Frustrating spins 1 on a polyhedron of 8 triangles and 2 pentagons

All 9 sites have spin s = 1. H = Σ J Sᵢ·Sⱼ over 17 bonds:
J = 3 on 1–2, 1–6, 1–9, 4–5, 5–6, 5–7
J = 1 on 2–3, 3–4, 7–8, 8–9
J = x on 2–4, 2–6, 3–8, 4–6, 6–7, 6–9, 7–9
As x rises from 0, bound the first point x* at which the ground state's total spin changes.

Bounds are rounded outwards (lower ones down, upper ones up), and the intercepts and slopes of the states' lines are rounded up. Percentages come from the printed bounds.

Write H = A + xB. For x ≤ 0, Lieb–Mattis applies to the sublattices {1,3,5,8} and {2,4,6,7,9}, of spins 4×1 = 4 and 5×1 = 5, so S = 1. Let E be the lowest energy with S = 1, and F that of the other 9 sectors. Certified diagonalization (0.5 s) gives, at x = 0:
S | multiplets | energy ≥ | slope ⟨B⟩ ≤
0 | 232 | −26.300 | 3.122
1 | 603 | −28.812 | 6.273
2 | 750 | −27.579 | 6.329
3 | 672 | −25.775 | 6.323
4 | 468 | −23.339 | 6.398
The 5 sectors left out have energy ≥ −20.338.

Split B into solvable pieces, with S(…) summing spins:
  0.5 S(2,4,6)² ≥ 0; likewise S(6,7,9)²
  S₃·S₈ ≥ −1×(1 + 1) = −2
Subtract the squares' s(s+1) terms, 3×2 = 6. So B ≥ −2 − 6 = −8. By Weyl, F ≥ −27.579 − 8x while E's state at x = 0 gives E ≤ −28.811 + 6.273x, so x* ≥ 1.232/14.273 ≥ 0.0863.

E and F are concave, so they lie above their chords and below their states' lines ⟨A⟩ + x⟨B⟩. The spin holds while one of E's lines is under F's chords, and has changed once one of F's lines is under E's chords. A coarse scan first finds the spin changed at x = 1, so start there.
x = 1: E ≥ −24.542 with line −21.75 − 2.791x, and F ≥ −25.018 (S = 0) with line −20.56 − 4.457x.
  −28.811 + 6.273x minus F's chord is −1.232 at 0 and 2.48 at 1, so x* ≥ 1×1.232/3.712 ≥ 0.33.
  −20.56 − 4.457x minus E's chord is 8.252 at 0 and −0.475 at 1, so x* ≤ 1×8.252/8.727 ≤ 0.95.
x = 0.5: E ≥ −25.758 with line −28.701 + 5.89x, and F ≥ −24.83 (S = 0) with line −26.161 + 2.663x.
  [0, 0.5] is safe: at worst, at 0.5, −25.756 < −24.830.
  −28.701 + 5.89x minus F's chord is −0.926 at 0.5 and 2.207 at 1, so x* ≥ 0.5 + 0.5×0.926/3.133 ≥ 0.64.
  −20.56 − 4.457x minus E's chord is 2.9695 at 0.5 and −0.475 at 1, so x* ≤ 0.5 + 0.5×2.9695/3.4445 ≤ 0.94.
x = 0.8: E ≥ −24.167 with line −25.791 + 2.032x, and F ≥ −24.324 (S = 0) with line −23.338 − 1.231x.
  −28.701 + 5.89x minus F's chord is −0.926 at 0.5 and 0.335 at 0.8, so x* ≥ 0.5 + 0.3×0.926/1.261 ≥ 0.720.
  −23.338 − 1.231x minus E's chord is 1.8045 at 0.5 and −0.1558 at 0.8, so x* ≤ 0.5 + 0.3×1.8045/1.9603 ≤ 0.777.
x = 0.75: E ≥ −24.356 with line −27.976 + 4.828x, and F ≥ −24.31 (S = 0) with line −24.736 + 0.57x.
  [0.5, 0.75] is safe: at worst, at 0.75, −24.355 < −24.310.
  −27.976 + 4.828x minus F's chord is −0.045 at 0.75 and 0.2104 at 0.8, so x* ≥ 0.75 + 0.05×0.045/0.2554 ≥ 0.7588.
  −24.736 + 0.57x minus E's chord is 0.0475 at 0.75 and −0.113 at 0.8, so x* ≤ 0.75 + 0.05×0.0475/0.1605 ≤ 0.7648.
x = 0.768: E ≥ −24.273 with line −27.5606 + 4.2809x, and F ≥ −24.3039 (S = 0) with line −24.2957 − 0.0105x.
  −27.5606 + 4.2809x minus F's chord is −0.039925 at 0.75 and 0.0310312 at 0.768, so x* ≥ 0.75 + 0.018×0.039925/0.0709562 ≥ 0.7601.
  −24.2957 − 0.0105x minus E's chord is 0.052425 at 0.75 and −0.030764 at 0.768, so x* ≤ 0.75 + 0.018×0.052425/0.083189 ≤ 0.7614.

So 0.7601 ≤ x* ≤ 0.7614. The width is 0.17% of the lower end, and Weyl's bound reached 11% of that end. To first order in x, S = 0 would cross at (−26.3 + 28.812)/(6.273 − 3.122) ≈ 0.797. Classical spins start to cant near 0.667. Further diagonalization finds a ground state with S = 0 at x = 0.763, 1, 1.5, 2, 3, 5 and 10.